Combining N-representability conditions on a budget: one O=O bond and one lone pair of ozone with its O2–O3 bond stretched to 2.25 Å

Ozone (O₃, SMILES O=[O+][O-], with its heavy atoms numbered from the left), with its O2–O3 bond stretched from 1.24 to 2.25 Å. It lies in the xy plane. Bond lengths in Å: O1–O2 1.24. We keep 6 electrons in 5 atom-centred combinations of RHF/cc-pVDZ orbitals, and freeze the other 18. They are 1 = sp(O1→O2), 2 = sp(O2→O1), 3 = pz(O1), 4 = pz(O2), 5 = p(O1).

H = Σ h_pq E_pq + ½ Σ (pq|rs)(E_pq E_rs − δ_qr E_ps), where E_pq = a_p†a_q + b_p†b_q, and a and b annihilate up and down electrons. Our bounds are for this finite model, defined by these rounded integrals, with h_pq = h_qp, (pq|rs) = (qp|rs) = (rs|pq) and all others zero. All energies are in millihartree.
h11 = −4301, h22 = −3697, h33 = −3767, h44 = −3107, h55 = −3770, h12 = −684, h15 = 3, h25 = 2, h34 = −107
(11|11) = 1045, (11|22) = 602, (11|33) = 803, (11|44) = 462, (11|55) = 807, (22|22) = 1047, (22|33) = 462, (22|44) = 804, (22|55) = 459, (33|33) = 816, (33|44) = 388, (33|55) = 740, (44|44) = 817, (44|55) = 377, (55|55) = 829
(12|12) = 20, (13|13) = 73, (14|14) = 3, (15|15) = 71, (23|23) = 3, (24|24) = 73, (25|25) = 3, (34|34) = 5, (35|35) = 41, (45|45) = 1
(11|12) = 35, (11|15) = −1, (11|25) = −1, (11|34) = −3, (22|12) = 35, (22|15) = −1, (22|25) = −1, (22|34) = −4, (33|12) = 8, (33|15) = −1, (33|34) = −12, (44|12) = 8, (44|34) = −12, (55|12) = 7, (55|15) = −1, (55|34) = −11
(12|34) = 7, (13|14) = 7, (13|23) = 4, (13|24) = 18, (14|23) = 3, (14|24) = 4, (15|25) = 3, (23|24) = 7, (35|45) = −1

What is the best lower bound on the energy E of the lowest singlet that we can find, if the conditions that we add to P, Q and G may cost 1200 in all? The variational 2-RDM (two-electron reduced density matrix) lower bound, or bootstrap, is a semidefinite program. Its unknowns are the one- and two-body moments (expectation values), and it minimizes ⟨H⟩ under conditions that the true state meets. The moments that it finds, the minimizer, need not be those of any state. They can be taken real, and averaged over spin rotations and the changes of orbitals' signs that leave H unchanged. We start with the sum rules ⟨N⟩ = 6, ⟨E_pq N⟩ = 6⟨E_pq⟩ and ⟨S²⟩ = 0, and with ⟨O†O⟩ ≥ 0 for every O that removes two electrons (the P condition), adds two (Q) or moves one (G).

For orbital 1, say, α1 = a1†a1, β1 = b1†b1, α1′ = 1 − α1, n1 = E11, m1 = 2 − n1, q1 = n1 − 1, S1 is its spin, and z1 and s1 project on zero and single occupation. A configuration lists the number of electrons in each orbital. The upper bound comes from a truncated configuration-interaction (CI) trial state, here CI in the configurations 11112, 02112, 20112, 11022, 11202, 20022, 02202, 02022, 20202, 11220, 20220 and 22110, at −14692.331. Its main configurations, with their weights rounded down, are 11112 43.8%, 02112 15.8%, 20112 14.8%, 11022 7.3%, 11202 6.2%, 20022 4.8%. We build several such states with the help of full CI, which is affordable here, and pick one with a small error. Full CI also guides the search, by showing how much is left to gain. Numbers are computed in floating point unless they are called proved. Proved bounds are rounded outwards. Unproved energies and gains can be off by 1 in their last digit, as we round them so that they add up. Working uses the printed numbers, an expectation value given without working uses the unrounded moments, and a 0 may be a small number rounded.

P, Q and G give −14697.735, which leaves a gap of 5.404. We show a few of the moments, rounded, in units of 10⁻⁴. We mostly pick ones that differ a lot from the trial state's, or that a test below depends on.
moment | meaning | trial state | minimizer
m5 | holes in p(O1) | 16 | 78
s1 | sp(O1→O2) singly occupied | 5750 | 5822
s2 | sp(O2→O1) singly occupied | 5750 | 5828
s3 | pz(O1) singly occupied | 7456 | 7530
S2·S3 | spin correlation of sp(O2→O1) and pz(O1) | −305 | −374
S4·S5 | spin correlation of pz(O2) and p(O1) | 0 | −33
E15² | a pair from p(O1) to sp(O1→O2) | −132 | −352
Against the trial state, the minimizer changes the terms of H that move no electrons by −10.68. Among the others, it saves most on moving a pair from p(O1) to sp(O1→O2) (−1.56).

Erdahl's T1 condition is ⟨O†O + OO†⟩ ≥ 0 for any sum O of products of three annihilators. The three-body terms cancel. T2 is like T1, but for products of a creator followed by two annihilators. The negative eigenvalues of the whole T1 matrix, over spin orbitals, add up to −240 in those units, with most weight on products of the orbitals 144 (16%), 124 (11%), 122 (9%) and 344 (8%). Those of T2 add up to −2188, led by 3†14 (6%), 4†23 (5%), 1†12 (4%) and 3†12 (3%).

To find the numbered tests, we scan thousands of simple inequalities at the minimizer, and pick a few that it breaks, favouring short ones with a large estimated gain.

(1) X = q1 + q2, the electrons in sp(O1→O2) and sp(O2→O1) less 2, takes integer values, so X² ≥ X.
⟨X⟩ = ⟨q1 + q2⟩ = −60 + 92 = 32
⟨X²⟩ = ⟨2 − s1 − s2 + 2 q1q2⟩ = 20000 − 5822 − 5828 + 2(−4167) = 16
⟨½X(X − 1)⟩ = ½(16) − ½(32) = −8, which is impossible. The trial state gives 2.8.

(2) The spin of pz(O2) can couple to p(O1) only while that holds one electron, and S4·S5 is −¾ in a singlet and ¼ in a triplet. So S4·S5 ≥ −¾ s5.
⟨¾ s5 + S4·S5⟩ = ¾(23) + (−33) = −15.75, which is impossible. The trial state gives 0.

(3) W = 2 S4·S5 + S2·S5 vanishes unless p(O1) has an unpaired electron. If only orbital 4 has one too, W ≥ −3/2, and if only 2 has, W ≥ −¾. If both have, W is ¾ in the quartet and −¾ ± ½√3 in the doublets. So, rounding down, W ≥ −(13/8) s5.
⟨(13/8) s5 + 2 S4·S5 + S2·S5⟩ = (13/8)(23) + 2(−33) + 5 ≈ −23.6, which is impossible. The trial state gives 0.

(4) X = α3 + β3 + α4 − α5′ − 1 takes integer values, so X(X − 1) ≥ 0.
⟨½X(X − 1)⟩ = ⟨1 − α3 − β3 − α4 + 2 α5′ + α3β3 + α3α4 + β3α4 − α3α5′ − β3α5′ − α4α5′⟩ = 10000 − 4922 − 4922 − 5101 + 2(39) + 1157 + 33 + 3778 − 37 − 38 − 34 = −8, which is impossible. The trial state gives 1.4.

T2′ extends T2 by letting each of its two squares add its own single annihilators, on any of the same orbitals, to O. Braces limit O to some orbitals. Three sets in braces give the orbitals for each of O's three factors. Doublet or quartet limits O to that spin. We can ask that a few orbitals have a positive reduced density matrix, with only the electron numbers and spins that the other orbitals can complete. Its higher moments are new unknowns, shared with any other condition on those orbitals.
A condition's cost is its number of Lagrange multipliers: one for an equation or inequality, and r(r + 1)/2 for each spin block with r rows, which makes 1000 for P, Q and G. Its least eigenvalue is that of its matrix at the current minimizer, in the moments' units, with a row for each distinct product of operators. Its gain is the rise in the bound when we add it and solve again. A density matrix has a row for each allowed state. Higher moments are chosen to make the least eigenvalue as large as possible, even where kept conditions share them.
These are the candidates, each tried on its own. Some come from the tests. The others are of types drawn at random, with any orbitals picked from many choices for a large estimated gain, at this minimizer or at the one with another candidate added.
condition | cost | least eigenvalue | gain
(a) (1) for every choice of orbitals | 10 | – | 0.072
(b) (4) for every choice of orbitals | 30 | – | 0.156
(c) T2′ on {4,5} | 81 | −10 | 0.227
(d) T1 on {1,3}{1,3,4}{2,3,4} | 146 | −21 | 0.646
(e) doublet T1 on {1,2,3,4} | 210 | −27 | 0.927
(f) T1 on {1,2,4,5} | 220 | −13 | 0.418
(g) density matrices of {1,2,3}, {1,2,4} and {1,2,5} | 273 | −2.0 | 2.257
(h) T2 on {1,2,4} | 423 | −9.0 | 0.431

Do the gains add? We try some pairs.
conditions | cost | sum of their gains | gain together
(a) and (c) | 91 | 0.299 | 0.304
(a) and (d) | 156 | 0.718 | 0.771
(a) and (e) | 220 | 0.999 | 0.956
(a) and (f) | 230 | 0.490 | 0.418
(b) and (d) | 176 | 0.802 | 0.760
(b) and (e) | 240 | 1.083 | 0.999
(b) and (h) | 453 | 0.587 | 0.566
(c) and (f) | 301 | 0.645 | 0.590
(d) and (e) | 356 | 1.573 | 0.927
(d) and (h) | 569 | 1.077 | 1.037
(e) and (f) | 430 | 1.345 | 1.515
(e) and (g) | 483 | 3.184 | 2.644
Of these pairs, (d) and (e) overlap most, by 0.646. (e) and (f) help each other most, by 0.170.

These are all the combinations that fit the budget and leave no room for another candidate.
conditions | cost | sum of their gains | gain together
(a), (b), (c), (d), (e), (f) and (g) | 970 | 4.703 | 2.731
(a), (b), (c), (d), (e), (f) and (h) | 1120 | 2.877 | 1.811
(a), (b), (c), (d), (e), (g) and (h) | 1173 | 4.716 | 2.669
(a), (b), (c), (d), (f), (g) and (h) | 1183 | 4.207 | 2.563
(a), (b), (e), (f), (g) and (h) | 1166 | 4.261 | 2.712
We keep (a), (b), (c), (d), (e), (f) and (g). Adding up the separate gains would have chosen (a), (b), (c), (d), (e), (g) and (h), and lost 0.062.

The gap is now 2.673. What is still wrong with the minimizer?
moment | meaning | trial state | minimizer
m5 | holes in p(O1) | 16 | 61
z5 | p(O1) empty | 8 | 27
q3m5 | excess electrons in pz(O1) times holes in p(O1) | 10 | 52
E15² | a pair from p(O1) to sp(O1→O2) | −132 | −290
E31² | a pair from sp(O1→O2) to pz(O1) | 0 | −124
Against the trial state, the minimizer changes the terms of H that move no electrons by −1.72. Among the others, it saves most on moving a pair from p(O1) to sp(O1→O2) (−1.12), then a pair from sp(O1→O2) to pz(O1) (−0.91), then a pair from sp(O2→O1) to pz(O2) (−0.91).

The negative eigenvalues of T1 add up to −67, led by 144 (15%), 233 (12%), 344 (9%) and 122 (7%). Those of T2 add up to −841, led by 3†14 (7%), 3†34 (5%), 4†34 (5%) and 3†44 (4%).

Leaving out each addition in turn would lose 0.000, 0.000, 0.019, 0.000, 0.168, 0.062 and 1.140. So T1 on {1,3}{1,3,4}{2,3,4}, for one, could now be dropped. For comparison, P, Q and G would leave 2.711 with all of T1 at a cost of 875, or 1.120 with all of T2′ at a cost of 10455.

For the conditions that we kept, the Lagrange multipliers write H as a constant plus terms with nonnegative expectation values (a sum-of-squares certificate, too long to print). Rounding them and the trial state, checking in exact arithmetic and rounding the result outwards proves −14695.004 ≤ E ≤ −14692.330.
Evaluating the certificate in the trial state shows where the remaining gap is, rounded so as to add up: 0.215 in P, 0.663 in Q, 0.783 in G, 0.252 in doublet T1 on {1,2,3,4}, 0.305 in T1 on {1,2,4,5} and 0.455 in the density matrices of {1,2,3}, {1,2,4} and {1,2,5}. The other conditions have under 0.001 each. Full CI gives −14693.293, so 0.962 of the gap is the trial state's own error.